Lower bounds from smaller clusters, for ⁹Be p̄ p̄ π⁻

Four point charges move in continuous three-dimensional space, with H = Σ pᵢ²/2mᵢ + Σᵢ<ⱼ qᵢqⱼ/rᵢⱼ and ħ = 1. Particles 1 to 4 are ⁹Be, p̄, p̄, π⁻, with charges +4, −1, −1, −1 and masses 79.43, 8.88, 8.88, 1.321 in muon masses, so that energies are in muonic hartree. Only Coulomb forces act, and nothing decays. E is the bottom of the spectrum, at zero total momentum, with identical particles symmetric in space. Labels such as 12 name groups of particles. Bound E by splitting H.

Bounds are rounded outwards (lower ones down, upper ones up). Gaps, and percentages of them, come from the printed numbers.

If H is split into pieces, E is at least the sum of their ground energies. An attraction −g/r with kinetic energy νk²/2, where the momentum k is conjugate to the separation, has the ground energy −g²/(2ν). An isolated pair has ν = 1/mᵢ + 1/mⱼ:
attracting pairs | g | ν | energy alone
12, 13 | 4 | 1/79.43 + 1/8.88 | −63.90
14 | 4 | 1/79.43 + 1/1.321 | −10.40

Drop the repulsions (23, 24, 34) and divide each particle's kinetic energy equally among its attractions. Rounded down, the pairs get ν₁₂ = ν₁₃ = 0.1168; ν₁₄ = 0.7611, so E ≥ −½[2 × 16/0.1168 + 16/0.7611] ≥ −147.50. Better, particle 1 gives 0.5 to 12 and 0.5 to 13. Then ν₁₂ = ν₁₃ = 0.1189; ν₁₄ = 0.7570, and E ≥ −½[2 × 16/0.1189 + 16/0.7570] ≥ −145.14.

At zero total momentum p₁ can be eliminated, and any combination Σcₙpₙ with cⱼ − cᵢ = 1 (and c₁ = 0) is conjugate to the separation of i and j. A semidefinite program picks
k₁₂ = p₂ + 0.05p₃ + 0.083p₄, ν₁₂ = 0.1247
k₁₃ = 0.05p₂ + p₃ + 0.083p₄, ν₁₃ = 0.1247
k₁₄ = 0.002p₂ + 0.002p₃ + p₄, ν₁₄ = 0.767
To three decimals, Σνk² is 0.125p₂² + 0.125p₃² + 0.769p₄² + 0.025p₂·p₃ + 0.025p₂·p₄ + 0.025p₃·p₄, and twice the kinetic energy is 0.125p₂² + 0.125p₃² + 0.77p₄² + 0.025p₂·p₃ + 0.025p₂·p₄ + 0.025p₃·p₄. Unrounded, the latter minus the former is positive semidefinite. So E ≥ −½[2 × 16/0.1247 + 16/0.767] ≥ −138.74.

A triple can also keep part of a repulsion. Each takes a positive part of the kinetic form, which fixes its three ν (rounded here, with their shares of the isolated values; the rest of each is spent in triples that lack that pair). Its energy is at least inf (hφ)/φ for its Hamiltonian h and any φ > 0 (Barta). Here log φ is a polynomial of 255 terms in compactified distances, and Bernstein expansions verify the infimum. With optimized shares:
123: potential −3.76/r₁₂ − 3.76/r₁₃ + 1/r₂₃, with ν₁₂ = 0.1177 (94%), ν₁₃ = 0.1177 (94%), ν₂₃ = 0.2105 (93%). Its pair 12 alone would have −60.06, and the triple is above −101.499.
124 (and likewise 134): potential −0.24/r₁₂ − 2/r₁₄ + 1/r₂₄, with ν₁₂ = 0.007453 (6.0%), ν₁₄ = 0.384446 (50%), ν₂₄ = 0.380760 (44%). Its pair 14 alone would have −5.202, and the triple is above −5.637.
So E ≥ −101.499 − 2 × 5.637 ≥ −112.78.

From above, 200 correlated Gaussians give E ≤ −111.61, in ball arithmetic. Relative to that energy:
pieces | E ≥ | gap | seconds
pairs, equal shares | −147.50 | 32% | –
pairs, tuned shares | −145.14 | 30% | –
pairs, mixed momenta | −138.74 | 24% | 0.02
triples | −112.78 | 1.0% | 46
Thus −112.78 ≤ E ≤ −111.61, from the row for triples. Triples close 96% of the gap that pairs leave.

The rest is uncertified. The triples' own trial energies add up to −111.68, so up to about 94% of their gap comes from bounding them, and the rest from the splitting. With the repulsions dropped, the best triples would give about −138. In the Gaussian state the repulsion is 17.8 (23) and 5.34 (24, 34), or 85% of the pairs' gap of 27.13. Each triple's mean in that state exceeds its bound. The last column is the loss, relative to |E|, of the best splitting without that triple and its copies.
triple | mean | excess, over all copies | loss without it
123 | −101.274 | 0.225 | 17%
124 (×2) | −5.171 | 0.932 | 6.9%

The relaxations' optimal ⟨1/r⟩, beside the Gaussian state's:
pairs | coupling | pairs' optimum | triples' optimum | Gaussians
12, 13 | −4 | 32.1 | 29 | 29.4
14 | −4 | 5.22 | 2.7 | 2.72
23 | +1 | dropped | 18 | 17.8
24, 34 | +1 | dropped | 2.7 | 2.67